An off-centre donor in a parabolic well and a perpendicular magnetic field

The confinement has ω_z = 1, and B = 0.2 lies along z. In effective atomic units and without spin, H = ½(p + A)² + ½(z − 2)² − 1/r, with A = (−0.1y, 0.1x, 0). Enclose E, the lowest level with L_z = m = 0, in the 3D continuum.

Bounds, including intermediate ones, are rounded outwards (lower ones down, upper ones up). Gaps and percentages come from the printed numbers.

In this sector H = H₀ − 1/r with H₀ = ½p² + 0.005ρ² + ½z² − 2z + 2, where ρ² = x² + y². Its transverse frequency is 0.1. Its spectrum in the sector starts at E₀ = 0.1 + 0.5·1 = 0.6.

Dropping the harmonic terms leaves the Coulomb level n = 1, so E ≥ −1/2. By the diamagnetic inequality, 0.415(p + A)² − 1/r ≥ −0.5/0.83. The rest of H is at least 0.2231, so E ≥ −0.3794. Giving 0.41p² to the attraction puts its level n = 1 at −0.5/0.82. Then H₀ − 0.41p² starts at 0.6·√0.18 ≥ 0.2545. Together, E ≥ −0.3553. From above, the trial function e^(−λr) with nℓ = 1s has ⟨H⟩ = 0.5λ² − λ + 2 + 0.51/λ², and λ = 1.4 gives E ≤ 1.8403.

To prove E ≥ ε, show that H − ε has no negative eigenvalue. For a share t of the kinetic energy, write H − ε = [t(p² + λ²)/2 − 1/r] + W. The bracket is diagonal in the Sturmians, which are Coulomb functions with the common exponent λ and ⟨1/r⟩ = 1. Its entries are tλn − 1, with n = radial nodes + ℓ + 1, so only the first few are negative. If W ≥ 0, then W ≥ WP(PWP)⁻¹PW for any projector P (Aronszajn), and with P on a few Sturmians that leaves a finite matrix. For one function φ, with w = ⟨s, Wφ⟩ on each Sturmian s, the determinant changes sign, so that one negative eigenvalue is lifted, if ⟨φ, Wφ⟩ + Σw²/(tλn − 1) < 0. Sturmians left out of a table have w = 0.

Take t = 0.34, λ = 1.8 and ε = −0.07. Then H₀ − 0.17p² starts at 0.6·√0.66 ≥ 0.48744. That is at least ε + tλ²/2 = 0.4808, so W ≥ 0. For the single Sturmian φ with nℓ = 1s,
  Wφ = [1.188/r + 0.45 + 0.005ρ² + ½z² − 2z]φ.
The table has each operator's element between s and φ at λ = 1. By scaling, w is their sum with the weights 0.45/1.8 = 0.25, 0.005/1.8³ ≈ 8.5734e-4, 0.5/1.8³ ≈ 0.085734 and −2/1.8² ≈ −0.61728, plus 1.188 for s = φ.
s (nℓ) | overlap | ρ² | z² | z | w | tλn − 1 | w²/(tλn − 1)
1s | 1 | 2 | 1 | 0 | 1.525 | −0.388 | −5.994
2s | −√2/2 | −3√2 | −3√2/2 | 0 | −0.3623 | 0.224 | 0.5860
2p | 0 | 0 | 0 | √2 | −0.8730 | 0.224 | 3.402
3s | 0 | 2√3 | √3 | 0 | 0.1515 | 0.836 | 0.02745
3p | 0 | 0 | 0 | −√2/2 | 0.4365 | 0.836 | 0.2279
3d | 0 | −√6 | √6 | 0 | 0.2079 | 0.836 | 0.05170
4s | 0 | −1 | −1/2 | 0 | −0.04372 | 1.448 | 0.0013
4d | 0 | 1 | −1 | 0 | −0.08488 | 1.448 | 0.0050
The last column and ⟨φ, Wφ⟩ = 1.525 add up to −0.17 < 0. That lifts the bracket's only negative entry, so E ≥ −0.07.

A mixture φ = Σ c·s does better, at t = 0.4, λ = 1.3 and ε = 0.09. Then H₀ − 0.2p² starts at 0.6·√0.6 ≥ 0.46475. That covers ε + tλ²/2 = 0.428. With ⟨X⟩ for ⟨s, Xφ⟩ at λ = 1.3,
  w = ⟨s, Wφ⟩ = 0.78·n·c + 1.065⟨1⟩ + 0.005⟨ρ²⟩ + 0.5⟨z²⟩ − 2⟨z⟩.
s (nℓ) | c | ⟨1⟩ | ⟨ρ²⟩ | ⟨z²⟩ | ⟨z⟩ | w | tλn − 1 | w²/(tλn − 1)
1s | 10 | 7.692 | 9.103 | 4.552 | 2.510 | 13.29 | −0.48 | −368.0
2s | 0 | −5.43928 | −19.3111 | −9.65553 | −5.32544 | −0.06627 | 0.04 | 0.11
2p | 3 | 4.615 | 8.193 | 12.29 | 8.368 | −0.9551 | 0.04 | 22.81
3s | 0 | 0 | 15.77 | 7.884 | 4.348 | −4.675 | 0.56 | 39.03
3p | 0 | −2.3077 | −12.289 | −18.434 | −4.1841 | −3.368 | 0.56 | 20.26
3d | 0 | 0 | −11.15 | 11.15 | 6.149 | −6.779 | 0.56 | 82.06
4s | 0 | 0 | −4.552 | −2.276 | −1.255 | 1.349 | 1.08 | 1.685
4p | 0 | 0 | 7.773 | 11.66 | 0 | 5.869 | 1.08 | 31.89
4d | 0 | 0 | 4.552 | −4.552 | −2.510 | 2.767 | 1.08 | 7.089
4f | 0 | 0 | −10.363 | 10.363 | 0 | 5.130 | 1.08 | 24.37
5p | 0 | 0 | −1.832 | −2.748 | 0 | −1.383 | 1.6 | 1.2
5f | 0 | 0 | 3.664 | −3.664 | 0 | −1.814 | 1.6 | 2.057
Here Σ cw = 130.0 and the last column sums to −135.4. Their total is negative, so E ≥ 0.09.

Now P takes all Sturmians with n ≤ N. The upper bound is Rayleigh–Ritz's in the same shells, with its own λ, and both are checked in interval arithmetic.
N | functions | λ | t | lower | upper | gap/binding | seconds, given λ
1 | 1 | 1.9 | 0.31 | −0.07 | 1.9 | 5.3 | 0.01
2 | 3 | 1.7 | 0.251 | 0.146 | 0.61 | 1.2 | 0.01
3 | 6 | 1.7 | 0.223 | 0.203 | 0.34 | 0.37 | 0.01
5 | 15 | 1.7 | 0.216 | 0.2186 | 0.260 | 0.11 | 0.02
7 | 28 | 1.7 | 0.213 | 0.2232 | 0.2365 | 0.036 | 0.02
10 | 55 | 1.7 | 0.2116 | 0.22697 | 0.2288 | 0.0049 | 0.04
14 | 105 | 2.5 | 0.1084 | 0.227668 | 0.227790 | 3.3e-4 | 0.1
20 | 210 | 3 | 0.07745 | 0.2277258 | 0.22772903 | 8.7e-6 | 0.3
28 | 406 | 3 | 0.07745 | 0.227728192 | 0.227728244 | 1.4e-7 | 2
The binding energy obeys 0.372271756 ≤ E₀ − E ≤ 0.372271808, and relative gaps use its lower end. The earlier lower bounds fall short of the best upper one by 195% (free atom), 163% (diamagnetic inequality), 157% (shared kinetic energy), 80% (one-function projection) and 37% (mixture).

Perturbation theory from −1/2 adds 2.51 at first order, and −0.9320 (ℓ = 0), −9 (ℓ = 1) and −0.8168 (ℓ = 2) at second order. Its total, −8.74, is below the best lower bound by 2410% of the binding energy.

Keeping only the lowest angular momenta, at N = 14 and the same λ, with t searched afresh:
max ℓ | its weight in ψ at N = 28 (uncertified) | lower | upper
0 | 0.4302 | −0.16 | 1.9
1 | 0.4527 | 0.10 | 0.54
2 | 0.0691 | 0.196 | 0.285
3 | 0.0241 | 0.217 | 0.270
4 | 0.0178 | 0.2188 | 0.243

The best Ritz function's moments (uncertified), with the first trial's in brackets, are ⟨1/r⟩ ≈ 0.434 (1.40), ⟨ρ²⟩ ≈ 4.45 (1.02), ⟨z²⟩ ≈ 3.92 (0.510) and ⟨z⟩ ≈ 1.84 (0).

Other levels, bounded the same way:
sector | level | lower | upper | level − E ≥ | ≤
m = −1 | 1 | 0.34569 | 0.34570 | 0.11796 | 0.11798
m = −2 | 1 | 0.39923 | 0.39925 | 0.17150 | 0.17153
m = −3 | 1 | 0.43007 | 0.43008 | 0.20234 | 0.20236

The sector's lowest level of H + gz is concave in g, and its slope is the mean ⟨z⟩. So the chords between lower bounds at ±g and E ≤ 0.227728244 enclose that mean.
g | lower at g | lower at −g | mean ≥ | ≤
0.6 | 1.110903326 | −1.079511958 | 1.47 | 2.18
0.06 | 0.335898341 | 0.115311212 | 1.802 | 1.874
0.006 | 0.238737257 | 0.216676670 | 1.8348 | 1.8420